Moment hierarchy for the spin-1/2 XYZ model in a field on the columnar dimer square lattice, J = (0.4, 1, 0.3), η = 0.8, Δ = 0.2, h = 1.2

Spins 1/2 with Pauli matrices X, Y, Z sit on the infinite columnar dimer square lattice. Its 2D cell has two sites (A1, A2), and A2(−1,0) is A2 shifted by (−1,0) cells. Each cell's four bonds form three symmetry classes:
class 1, J₁ = 0.4: A1–A2 (making dimers)
class 2, J₂ = 1: A1–A2(−1,0) (making dimers)
class 3, J₃ = 0.3: A1–A1(0,1), A2–A2(0,1) (making chains)
H = Σ J (XᵢXⱼ + η YᵢYⱼ + Δ ZᵢZⱼ) − h Σ Zᵢ counts each bond once, with η = 0.8, Δ = 0.2 and h = 1.2. Bound the ground-state energy per site, e.

Bounds and proved ranges are rounded outwards (lower ends down, upper ends up). Gaps and percentages come from the printed numbers.

Let x₁, x₂, x₃ be the means of ⟨XX⟩ over each class, y₁, y₂, y₃ those of ⟨YY⟩ over each class, z₁, z₂, z₃ those of ⟨ZZ⟩ over each class and m that of ⟨Z⟩ over the sites. Then e = 0.2 x₁ + 0.5 x₂ + 0.3 x₃ + 0.16 y₁ + 0.4 y₂ + 0.24 y₃ + 0.04 z₁ + 0.1 z₂ + 0.06 z₃ − 1.2 m. Let each bond take the field 0.6 |J| from each end. One bond splits into blocks with ZZ = −1 and 1, with levels −0.8, 0.64, 0.08 ± √0.2368 in class 1; −2, 1.6, 0.2 ± √1.48 in class 2; −0.6, 0.48, 0.06 ± √0.1332 in class 3. Term by term, e ≥ −(1/2) × 0.8 − (1/2) × 2 − 0.6 = −2.0000.

Any state bounds e from above. These repeat a unit along the given cell vectors, perhaps with commuting or disjoint gates on top, so that interval arithmetic can evaluate them on the infinite lattice.
optimized unit | repeated by | e ≤
four unentangled spins | (1,0) (0,2) | −1.3 + 10⁻⁶
four spins with 8 commuting gates exp(−iθSᶻSᶻ), one a bond, in local axes | (1,0) (0,2) | −1.3647
one 16-site cluster | (2,0) (0,4) | −1.3663
one 16-site cluster joined by three 4-site gates | (2,0) (0,4) | −1.3724

The matrix ⟨P†Q⟩ over any list of operators is positive semidefinite in every state. A ground state averaged over symmetries keeps its energy, so entries can be equated under translations and 4 point operations, and many vanish or coincide by spin symmetries and time reversal. Optimizing over the remaining entries, or moments, is a semidefinite program, whose dual certificate is verified in interval arithmetic. The list is centred on A1, with 1 included, and reach is the sum of an operator's sites' distances from the centre, in bonds. For example, with A1, A2, A2(−1,0), A1(0,1) as sites 0 to 3, the matrix's real part includes
P \ Q | X₀ | X₁ | X₂ | iZ₀Y₂ | iZ₀Y₃
X₀ | 1 | x₁ | x₂ | y₂ | y₃
X₁ | x₁ | 1 | ⟨X₁X₂⟩ | 0 | 0
X₂ | x₂ | ⟨X₁X₂⟩ | 1 | −z₂ | 0
iZ₀Y₂ | y₂ | 0 | −z₂ | 1 | ⟨Y₂Y₃⟩
iZ₀Y₃ | y₃ | 0 | 0 | ⟨Y₂Y₃⟩ | 1

rung | operators added (how many) | moments | e ≥ | relative gap to −1.3724 | seconds
1 | X, Y, Z to reach 1 (15); H's own bond strings to reach 1 (12) | 40 | −1.4997 | 9.3% | <0.1
2 | X, Y, Z to reach 2 (39) | 112 | −1.4954 | 9.0% | <0.1
3 | other Pauli strings on bonds to reach 1 (24) | 164 | −1.4285 | 4.1% | <0.1
4 | products of spins two steps apart to reach 2 (126) | 748 | −1.3942 | 1.6% | 0.5
5 | three-spin products to reach 2 (162) | 789 | −1.3908 | 1.3% | 0.8
6 | X, Y, Z to reach 5 (183); H's own bond strings to reach 3 (48); other Pauli strings on bonds to reach 3 (96) | 6983 | −1.3811 | 0.63% | 69
Three-spin products live on connected triples.

Starting from rung 5's −1.3908, each group of operators is either dropped or extended by one shell, and the extensions' gains were used to choose rung 6:
operators | e ≥ if dropped | next reach (how many) | moments | e ≥ if extended
X, Y, Z | −1.3909 | 3 (75) | 1971 | −1.3866
H's own bond strings | −1.3908 | 3 (48) | 1691 | −1.3892
other Pauli strings on bonds | −1.3911 | 3 (96) | 2116 | −1.3877
products of spins two steps apart | −1.4004 | not run | – | –
three-spin products | −1.3942 | not run | – | –
Dropping products of spins two steps apart costs most, 0.0096 or 52% of that rung's gap. Of the extensions that were run, that of X, Y, Z gains most, 0.0042 or 23% of that rung's gap. Adding other Pauli strings on bonds gained 0.0669 at first, but only 0.0003 of that is lost by dropping them now.

Rung 6 raises the −2.0000 found by hand to −1.3811, with a separate certificate that isn't printed. So −1.3811 ≤ e ≤ −1.3724, which is 0.0724 to 0.0811 below the unentangled state's −1.3. Diagonalizing 16 sites with periods (2,0) (0,4) gives an uncertified −1.3796. Minimizing and maximizing a mean under rung 5 and e ≤ −1.3724 bounds it too.
symmetry-averaged mean | rung 6, uncertified | best trial state | proved range
x₁ | −0.684 | −0.712 | −0.801 to −0.426
x₂ | −0.735 | −0.748 | −0.846 to −0.552
x₃ | −0.681 | −0.712 | not run
y₁ | −0.153 | −0.104 | not run
y₂ | −0.355 | −0.318 | not run
y₃ | −0.136 | −0.093 | not run
z₁ | 0.058 | 0.078 | not run
z₂ | −0.100 | −0.080 | not run
z₃ | 0.081 | 0.097 | not run
m | 0.392 | 0.398 | 0.264 to 0.514
XX on A1–A2(0,1) (2 steps) | 0.673 | not run | 0.369 to 0.801
XX on A1–A2(−1,1) (2 steps) | 0.683 | not run | 0.421 to 0.798
XX on A1–A1(1,1) (3 steps) | −0.671 | not run | −0.816 to −0.354
XX on A1–A2(0,2) (3 steps) | −0.666 | not run | not run
XX on A1–A1(1,2) (4 steps) | 0.667 | not run | not run

At other values of h, rung 5 and a state with commuting gates, its repeating unit and angles chosen afresh for each row, give these bounds, beside some of the rung's uncertified means:
h | e ≥ | e ≤ | relative gap | m | XX on A1–A2(0,1)
0.45 | −1.2110 | −1.1718 | 3.3% | 0.10 | 0.63
0.7 | −1.2472 | −1.2138 | 2.8% | 0.19 | 0.66
0.95 | −1.3069 | −1.2773 | 2.3% | 0.29 | 0.67
1.45 | −1.5011 | −1.4788 | 1.5% | 0.50 | 0.61
1.7 | −1.6400 | −1.6221 | 1.1% | 0.61 | 0.53
2.2 | −2.0088 | −2.0083 | 0.025% | 0.96 | 0.12